Local energies for Rydberg atoms with blockade on a graph of six sites and eight bonds

The bonds ⟨ij⟩ are 1–2, 2–3, 2–4, 2–5, 3–5, 3–6, 4–5, 4–6. Each atom is 0 or 1 (excited, at energy δ), and bonded atoms are never both excited. Each allowed flip has amplitude −g. Enclose the lowest eigenvalue E₀ for
  (a) g = 1; δ = 1
  (b) g = 1; δ = 0

Bounds are rounded outwards (lower ones down, upper ones up). Percentages come from the rounded numbers as printed.

(a) No off-diagonal element is positive, so by Perron–Frobenius some ground state is nonnegative and has every symmetry. Up to the site permutation (3 4), the amplitudes (with their weights) are ψ₁ on 000000 (1), ψ₂ on 100000 (1), ψ₃ on 010000 (1), ψ₄ on 001000 (2), ψ₅ on 000010 (1), ψ₆ on 000001 (1), ψ₇ on 101000 (2), ψ₈ on 100010 (1), ψ₉ on 100001 (1), ψ₁₀ on 010001 (1), ψ₁₁ on 001100 (1), ψ₁₂ on 000011 (1), ψ₁₃ on 101100 (1), ψ₁₄ on 100011 (1). The weight w counts the configurations that share an amplitude. H is symmetric for the squared norm Σ wψ², and ⟨H⟩ = Σ wψ(Hψ)/Σ wψ². On the amplitudes, H acts as
  (Hψ)₁ = −ψ₂ − ψ₃ − 2ψ₄ − ψ₅ − ψ₆
  (Hψ)₂ = −ψ₁ + ψ₂ − 2ψ₇ − ψ₈ − ψ₉
  (Hψ)₃ = −ψ₁ + ψ₃ − ψ₁₀
  (Hψ)₄ = −ψ₁ + ψ₄ − ψ₇ − ψ₁₁
  (Hψ)₅ = −ψ₁ + ψ₅ − ψ₈ − ψ₁₂
  (Hψ)₆ = −ψ₁ + ψ₆ − ψ₉ − ψ₁₀ − ψ₁₂
  (Hψ)₇ = −ψ₂ − ψ₄ + 2ψ₇ − ψ₁₃
  (Hψ)₈ = −ψ₂ − ψ₅ + 2ψ₈ − ψ₁₄
  (Hψ)₉ = −ψ₂ − ψ₆ + 2ψ₉ − ψ₁₄
  (Hψ)₁₀ = −ψ₃ − ψ₆ + 2ψ₁₀
  (Hψ)₁₁ = −2ψ₄ + 2ψ₁₁ − ψ₁₃
  (Hψ)₁₂ = −ψ₅ − ψ₆ + 2ψ₁₂ − ψ₁₄
  (Hψ)₁₃ = −2ψ₇ − ψ₁₁ + 3ψ₁₃
  (Hψ)₁₄ = −ψ₈ − ψ₉ − ψ₁₂ + 3ψ₁₄
The row sums are −6, −4, −1, −2, −2, −3, −1, −1, −1, 0, −1, −1, 0, 0, so E₀ ≥ −6 (Gershgorin).

For any positive ψ, the lowest level is a weighted average of the entry-by-entry ratios Hψ/ψ, as the overlap of ψ with that nonnegative ground state shows. So the least ratio is a lower bound (Barta), while ⟨H⟩ is an upper bound. ψ = (4, 2, 2, 2, 2, 2, 1, 1, 1, 1, 1, 1, 1, 1) gives Hψ = (−12, −6, −3, −4, −4, −5, −3, −3, −3, −2, −3, −3, 0, 0), with ratios −3, −3, −1.5, −2, −2, −2.5, −3, −3, −3, −2, −3, −3, 0, 0. The least gives E₀ ≥ −3, and ⟨H⟩ = (−48 − 12 − 6 − 16 − 8 − 10 − 6 − 3 − 3 − 2 − 3 − 3)/(16 + 4 + 4 + 8 + 4 + 4 + 2 + 1 + 1 + 1 + 1 + 1 + 1 + 1) = −120/49 ≤ −2.4489.

ψ = (19, 11, 7, 8, 8, 9, 5, 5, 5, 4, 5, 5, 3, 3) gives Hψ = (−51, −28, −16, −21, −21, −24, −12, −12, −13, −8, −9, −10, −6, −6), with ratios of about −2.68, −2.55, −2.29, −2.625, −2.625, −2.67, −2.4, −2.4, −2.6, −2, −1.8, −2, −2, −2. The least gives E₀ ≥ −51/19 ≥ −2.6843, and ⟨H⟩ = (−969 − 308 − 112 − 336 − 168 − 216 − 120 − 60 − 65 − 32 − 45 − 50 − 18 − 18)/(361 + 121 + 49 + 128 + 64 + 81 + 50 + 25 + 25 + 16 + 25 + 25 + 9 + 9) = −2517/988 ≤ −2.5475.

Hence −2.6843 ≤ E₀ ≤ −2.5475, a gap of 5.4% of the trial energy's depth below the best unsymmetrized configuration (at 0). Numerically (uncertified) E₀ ≈ −2.5600, so the lower bound has 91% of the slack.

(b) Now
  (Hψ)₁ = −ψ₂ − ψ₃ − 2ψ₄ − ψ₅ − ψ₆
  (Hψ)₂ = −ψ₁ − 2ψ₇ − ψ₈ − ψ₉
  (Hψ)₃ = −ψ₁ − ψ₁₀
  (Hψ)₄ = −ψ₁ − ψ₇ − ψ₁₁
  (Hψ)₅ = −ψ₁ − ψ₈ − ψ₁₂
  (Hψ)₆ = −ψ₁ − ψ₉ − ψ₁₀ − ψ₁₂
  (Hψ)₇ = −ψ₂ − ψ₄ − ψ₁₃
  (Hψ)₈ = −ψ₂ − ψ₅ − ψ₁₄
  (Hψ)₉ = −ψ₂ − ψ₆ − ψ₁₄
  (Hψ)₁₀ = −ψ₃ − ψ₆
  (Hψ)₁₁ = −2ψ₄ − ψ₁₃
  (Hψ)₁₂ = −ψ₅ − ψ₆ − ψ₁₄
  (Hψ)₁₃ = −2ψ₇ − ψ₁₁
  (Hψ)₁₄ = −ψ₈ − ψ₉ − ψ₁₂
The row sums are −6, −5, −2, −3, −3, −4, −3, −3, −3, −2, −3, −3, −3, −3, so E₀ ≥ −6.

ψ = (2, 2, 1, 1, 1, 2, 1, 1, 2, 1, 1, 1, 1, 1) gives Hψ = (−8, −7, −3, −4, −4, −6, −4, −4, −5, −3, −3, −4, −3, −4), with ratios −4, −3.5, −3, −4, −4, −3, −4, −4, −2.5, −3, −3, −4, −3, −4. The least gives E₀ ≥ −4, and ⟨H⟩ = (−16 − 14 − 3 − 8 − 4 − 12 − 8 − 4 − 10 − 3 − 3 − 4 − 3 − 4)/(4 + 4 + 1 + 2 + 1 + 4 + 2 + 1 + 4 + 1 + 1 + 1 + 1 + 1) = −24/7 ≤ −3.4285.

ψ = (20, 17, 8, 11, 12, 13, 10, 11, 11, 6, 9, 10, 8, 9) gives Hψ = (−72, −62, −26, −39, −41, −47, −36, −38, −39, −21, −30, −34, −29, −32), with ratios of about −3.6, −3.65, −3.25, −3.55, −3.42, −3.62, −3.6, −3.45, −3.55, −3.5, −3.33, −3.4, −3.625, −3.56. The least gives E₀ ≥ −62/17 ≥ −3.6471, and ⟨H⟩ = (−1440 − 1054 − 208 − 858 − 492 − 611 − 720 − 418 − 429 − 126 − 270 − 340 − 232 − 288)/(400 + 289 + 64 + 242 + 144 + 169 + 200 + 121 + 121 + 36 + 81 + 100 + 64 + 81) = −3743/1056 ≤ −3.5445.

Hence −3.6471 ≤ E₀ ≤ −3.5445, a gap of 2.9% of the trial energy's depth below the best unsymmetrized configuration (at 0). Numerically E₀ ≈ −3.5478, so the lower bound has 97% of the slack.